Three strictly correlated electrons in a dot of 15 squares

In the continuous plane, the density ρ is constant on unit squares, listed with their lowest corners: A (1,0) 0.3, B (2,0) 0.1, C (0,1) 0.1, D (1,1) 0.05, E (2,1) 0.3, F (3,1) 0.3, G (0,2) 0.1, H (1,2) 0.25, J (2,2) 0.2, K (3,2) 0.15, L (0,3) 0.3, M (1,3) 0.2, P (2,3) 0.15, Q (3,3) 0.25, R (1,4) 0.25. Pairs at distance d repel with w = 1/d. V is the least mean repulsion of any plan, a joint distribution of the 3 positions with density ρ.

Bounds on V are rounded outwards (lower ones down, upper ones up). Gaps come from the printed numbers.

With ∫rρ = (6.15, 7.35) and ∫r²ρ = 38.50, the mean d² of a pair is at most (38.50 − 91.85/3) ≈ 7.88, which would need a fixed centre of mass. As w is falling and convex in d², V ≥ 1.068.

A plan on cell centres becomes a continuous one, with the same distances, when all particles slide together across their cells. This one gives V ≤ 1.208:
probability | cells | d² | repulsion, rounded
0.1 | AJL | 5, 10, 5 | 0.447 + 0.316 + 0.447 = 1.210
0.05 | AJR | 5, 16, 5 | 0.447 + 0.250 + 0.447 = 1.144
0.15 | AKM | 8, 9, 5 | 0.354 + 0.333 + 0.447 = 1.134
0.05 | BHQ | 5, 10, 5 | 0.447 + 0.316 + 0.447 = 1.210
0.05 | BJL | 4, 13, 5 | 0.500 + 0.277 + 0.447 = 1.224
0.05 | CEP | 4, 8, 4 | 0.500 + 0.354 + 0.500 = 1.354
0.05 | CFP | 9, 8, 5 | 0.333 + 0.354 + 0.447 = 1.134
0.05 | DFM | 4, 4, 8 | 0.500 + 0.500 + 0.354 = 1.354
0.05 | EGP | 5, 4, 5 | 0.447 + 0.500 + 0.447 = 1.394
0.05 | EGQ | 5, 5, 10 | 0.447 + 0.447 + 0.316 = 1.210
0.15 | ELQ | 8, 5, 9 | 0.354 + 0.447 + 0.333 = 1.134
0.2 | FHR | 5, 13, 4 | 0.447 + 0.277 + 0.500 = 1.224

For a lower bound, take any plan and round each coordinate up or down at random, independently and without bias, to a mesh of spacing h. That adds a variance of h²/6 on average, so if w″ ≤ κ the repulsion rises by at most κh²/6 for each pair and axis, or κh² in all. Lowering 1/d to (3c² − d²)/(2c³) for d < c makes κ = 2/c³. Whatever the plan, each cell's weight goes equally to its corners, giving node occupations m. So for any potential u on the nodes, the rounded plan costs at least the mesh bound, Σmu + min(repulsion − Σu), minimized over all their configurations. For h = 1 and c = 2.7, with an optimal u rounded:
y = 0, x = 1, 2, 3: m = 0.075, 0.1, 0.025; u = 0.014, 0.048, 0.014
y = 1, x = 0, 1, 2, 3, 4: m = 0.025, 0.1125, 0.1875, 0.175, 0.075; u = 0.046, 0.197, 0.257, 0.21, 0.058
y = 2, x = 0, 1, 2, 3, 4: m = 0.05, 0.125, 0.2, 0.2375, 0.1125; u = 0.126, 0.313, 0.387, 0.326, 0.139
y = 3, x = 0, 1, 2, 3, 4: m = 0.1, 0.2125, 0.2, 0.1875, 0.1; u = 0.126, 0.31, 0.382, 0.318, 0.138
y = 4, x = 0, 1, 2, 3, 4: m = 0.075, 0.1875, 0.15, 0.1, 0.0625; u = 0.037, 0.181, 0.24, 0.181, 0.045
y = 5, x = 1, 2: m = 0.0625, 0.0625; u = 0, 0.037
Rounded down, Σmu is 0.6589 and the minimum is 0.4097, with particles at (0, 2), (3, 2) and (3, 3).

Finer meshes, with upper bounds from sliding plans across cells of side h (the best of which stands for V in gap/V), give
h | nodes | c | mesh bound | κh², rounded up | V ≥ | V ≤ | gap/V | time
1 | 25 | 2.7 | 1.068 | 0.102 | 0.966 | 1.208 | 21% | 0.03 s
1/2 | 79 | 2.4 | 1.121 | 0.037 | 1.084 | 1.171 | 7.5% | 0.1 s
1/3 | 163 | 2.3 | 1.133 | 0.019 | 1.114 | 1.164 | 4.3% | 0.7 s
1/4 | 277 | 2.3 | 1.135 | 0.011 | 1.124 | 1.161 | 3.2% | 3 s

Averages over the finest plan (uncertified):
one electron in | the others' centre | nearest neighbour
A, around (1.5, 0.5) | (2.3, 3.0) | 2.5
B, around (2.5, 0.5) | (1.7, 3.2) | 2.4
C, around (0.5, 1.5) | (2.5, 2.8) | 2.4
D, around (1.5, 1.5) | (2.4, 3.1) | 2.3
E, around (2.5, 1.5) | (1.8, 3.2) | 2.3
F, around (3.5, 1.5) | (1.5, 3.1) | 2.2
G, around (0.5, 2.5) | (2.8, 2.5) | 2.4
H, around (1.5, 2.5) | (2.7, 2.5) | 2.2
J, around (2.5, 2.5) | (1.5, 2.2) | 2.3
K, around (3.5, 2.5) | (1.4, 2.0) | 2.3
L, around (0.5, 3.5) | (2.7, 2.1) | 2.4
M, around (1.5, 3.5) | (2.3, 1.6) | 2.3
P, around (2.5, 3.5) | (1.6, 1.9) | 2.3
Q, around (3.5, 3.5) | (1.6, 2.2) | 2.4
R, around (1.5, 4.5) | (2.4, 1.7) | 2.4